Frustrated array of π junctions on the star lattice: moment bootstrap

On the infinite star lattice (the 3.12.12 tiling, whose triangles are joined by link bonds), each site has a phase θ and an integer charge n = −i∂/∂θ. A site has 2 triangle bonds and 1 link bond. With θ_ij = θ_i − θ_j,
H = ½ Σ n_i² + (3/2) Σ_triangle cos θ_ij + (3/8) Σ_link cos θ_ij.
Bound the ground-state energy per site, e.

Bounds and proved ranges are rounded outwards (lower ends down, upper ends up). Gaps come from the rounded bounds.

A first lower bound is an uncertainty relation. Let C + iS = −(3/2) Σ_triangle exp i(θ − θ_j) − (3/8) exp i(θ − θ_link) around a site, so that C² + S² ≤ 729/64. For A = n − i(1/3)S, A†A ≥ 0 reads n² ≥ (1/3)C − (1/9)S². A site's energy is at least ½n² − ½C ≥ (1/18)C² − (1/3)C − 81/128, so e ≥ −145/128.

Trial states give the upper bounds −0.321 from a mean-field product with |⟨exp iθ⟩| = 0.79; −0.384 from a product of clusters of 3 sites.

The bootstrap works with the moments of a large periodic lattice's ground state, which stays a ground state when averaged over the space group, complex conjugation, the global phase and (θ, n) → (−θ, −n). Let 1 be a neighbour of site 0 across a triangle bond and 2 be a neighbour across a link bond, with a prime for another such neighbour, and average over the choices. Products are Weyl-ordered. Then
e = ½⟨n²⟩ + (3/2)⟨cos(θ₀ − θ₁)⟩ + (3/16)⟨cos(θ₀ − θ₂)⟩.
Minimizing this under constraints that the ground state obeys gives a lower bound. For any operators O, the matrix ⟨O†O′⟩ is positive (positivity), and ⟨[H, O]⟩ = 0 (stationarity). As no O can lower the energy, the matrix G(O, O′) = ½⟨O†[H, O′] + O′†[H, O]⟩ is positive too (stability). For example,
⟨[H, n₀ exp i(θ₀ − θ₁)]⟩ = 3/4 + ¾⟨cos(θ₁ − θ₁′)⟩ + (3/16)⟨cos(θ₁ − θ₂)⟩ − ⟨n₀n₁ cos(θ₀ − θ₁)⟩ + ⟨n₀² cos(θ₀ − θ₁)⟩ − ¾⟨cos(2θ₀ − 2θ₁)⟩ − ¾⟨cos(2θ₀ − θ₁ − θ₁′)⟩ − (3/16)⟨cos(2θ₀ − θ₁ − θ₂)⟩ = 0
⟨[H, n₀ exp i(θ₀ − θ₂)]⟩ = 3/16 + (3/2)⟨cos(θ₁ − θ₂)⟩ − ⟨n₀n₂ cos(θ₀ − θ₂)⟩ + ⟨n₀² cos(θ₀ − θ₂)⟩ − (3/16)⟨cos(2θ₀ − 2θ₂)⟩ − (3/2)⟨cos(2θ₀ − θ₁ − θ₂)⟩ = 0
G(n, n) = −(3/2)⟨cos(θ₀ − θ₁)⟩ − (3/16)⟨cos(θ₀ − θ₂)⟩
G(exp(iθ), exp(iθ)) = 1/2
G(n exp(iθ), n exp(iθ)) = 1/8 + (3/2)⟨n²⟩ − (3/2)⟨cos(θ₀ − θ₁)⟩ − (3/16)⟨cos(θ₀ − θ₂)⟩
G(exp(iθ), n exp(iθ)) = 1/4 + ⟨n²⟩

The first rung is positivity for the operators 1, n₀, and n_j and exp ±iθ_0j for the 3 neighbours j of site 0. Later rungs add stationarity and stability, which grow with the moments in use, and these groups of operators (not counting any that the first rung has):
phases (22 operators): exp iθ within four steps
far (34 operators): n and exp iθ_ij on bonds with an end within two steps
two-step (14 operators): exp iθ_ik for two-step paths ijk that contain site 0
doubles (24 operators): exp 2iθ_ij on bonds at site 0, and exp ±i(θ_ji + θ_jk) for paths ijk that contain site 0
kicks (20 operators): exp iθ_i times 1, n_i, n_j or exp iθ_ij on the same bonds
currents (12 operators): n_i exp ±iθ_ij there
Each dual certificate is checked in interval arithmetic. Its residual is controlled by a priori bounds from ⟨n²⟩ ≤ 3.4, which holds because e is at most the energy of n = 0.

Each row keeps the earlier constraints. Where there was a choice, the first column shows the gap that each candidate would leave, and the best was taken. Gaps to −0.384 are relative to the best trial state's gain over the state n = 0, which is 0.384.
gap if added | added | moments | largest matrix | e ≥ | gap | seconds (other candidates excluded)
– | first rung | 11 | 11 | −0.568 | 48% | 0.01
phases 48%, far 43%, two-step 39%, doubles 27%, kicks 29%, currents 30%, stationarity 48%, stability 48% | doubles | 70 | 35 | −0.486 | 27% | 0.03
phases 27%, far 20%, two-step 22%, kicks 24%, currents 19%, stationarity 27%, stability 27% | currents | 95 | 47 | −0.456 | 19% | 0.03
phases 19%, far 16%, two-step 16%, kicks 19%, stationarity 18%, stability 18% | two-step | 149 | 61 | −0.446 | 16% | 0.07
phases 16%, far 15%, kicks 16%, stationarity 16%, stability 16% | far | 297 | 93 | −0.441 | 15% | 0.2
phases 15%, kicks 15%, stationarity 14%, stability 14% | stability | 514 | 93 | −0.439 | 14% | 0.8
phases 14%, kicks 14%, stationarity 14% | stationarity | 514 | 93 | −0.436 | 14% | 0.7
phases 14%, kicks 14% | phases | 534 | 93 | −0.436 | 14% | 0.7
– | kicks | 700 | 93 | −0.436 | 14% | 1
The last rung has 97 stationarity equations. Its gap is 16% without doubles, 15% without currents, 15% without far and still 14% without any one of stability, stationarity, two-step, kicks or phases.

Some optimal moments of the first and last rungs follow. They are uncertified, and quantities at an optimum use their unrounded values. Extremizing a moment on the last rung, with the energy held below the best trial state's, proves a range for it. A dash marks a first-rung moment that isn't in e.
moment | first rung | last rung | proved range
⟨n²⟩ | 0.29 | 0.37 | 0.23 to 0.58
⟨cos(θ₀ − θ₁)⟩ | −0.392 | −0.345 | −0.367 to −0.298
⟨cos(θ₀ − θ₂)⟩ | −0.66 | −0.54 | −0.68 to −0.10
⟨n₀n₁⟩ | – | −0.12 | −0.21 to 0.02
⟨cos(2θ₀ − 2θ₁)⟩ | – | −0.06 | −0.14 to 0.16
At the last optimum, G(exp(iθ), n exp(iθ))² ≤ G(exp(iθ), exp(iθ)) G(n exp(iθ), n exp(iθ)) reads 0.618² ≤ 0.500 × 1.30. Maximizing e under the same constraints, with no trial state, gives e ≤ −0.203. In all, −0.436 ≤ e ≤ −0.384. Fitted to the last rung's moments, the operator A ≈ n₀ + 0.7i Σ_triangle sin θ_0j + 0.43i Σ_link sin θ_0j + 0.069i Σ_triangle sin 2θ_0j + 0.075i Σ_link sin 2θ_0j has ⟨A†A⟩ = 0.0087 before rounding, against 0.37 for its first term alone, so its square is a nearly tight constraint.

With doubles, currents, two-step, far and stability added, at other Josephson couplings:
factor | e ≥ | trial state's e | ⟨n²⟩
1/4 | −0.0519 | −0.0478 | 0.045 to 0.114
1/2 | −0.160 | −0.140 | 0.09 to 0.30
2 | −1.107 | −1.041 | 0.40 to 0.90
4 | −2.606 | −2.537 | 0.77 to 1.29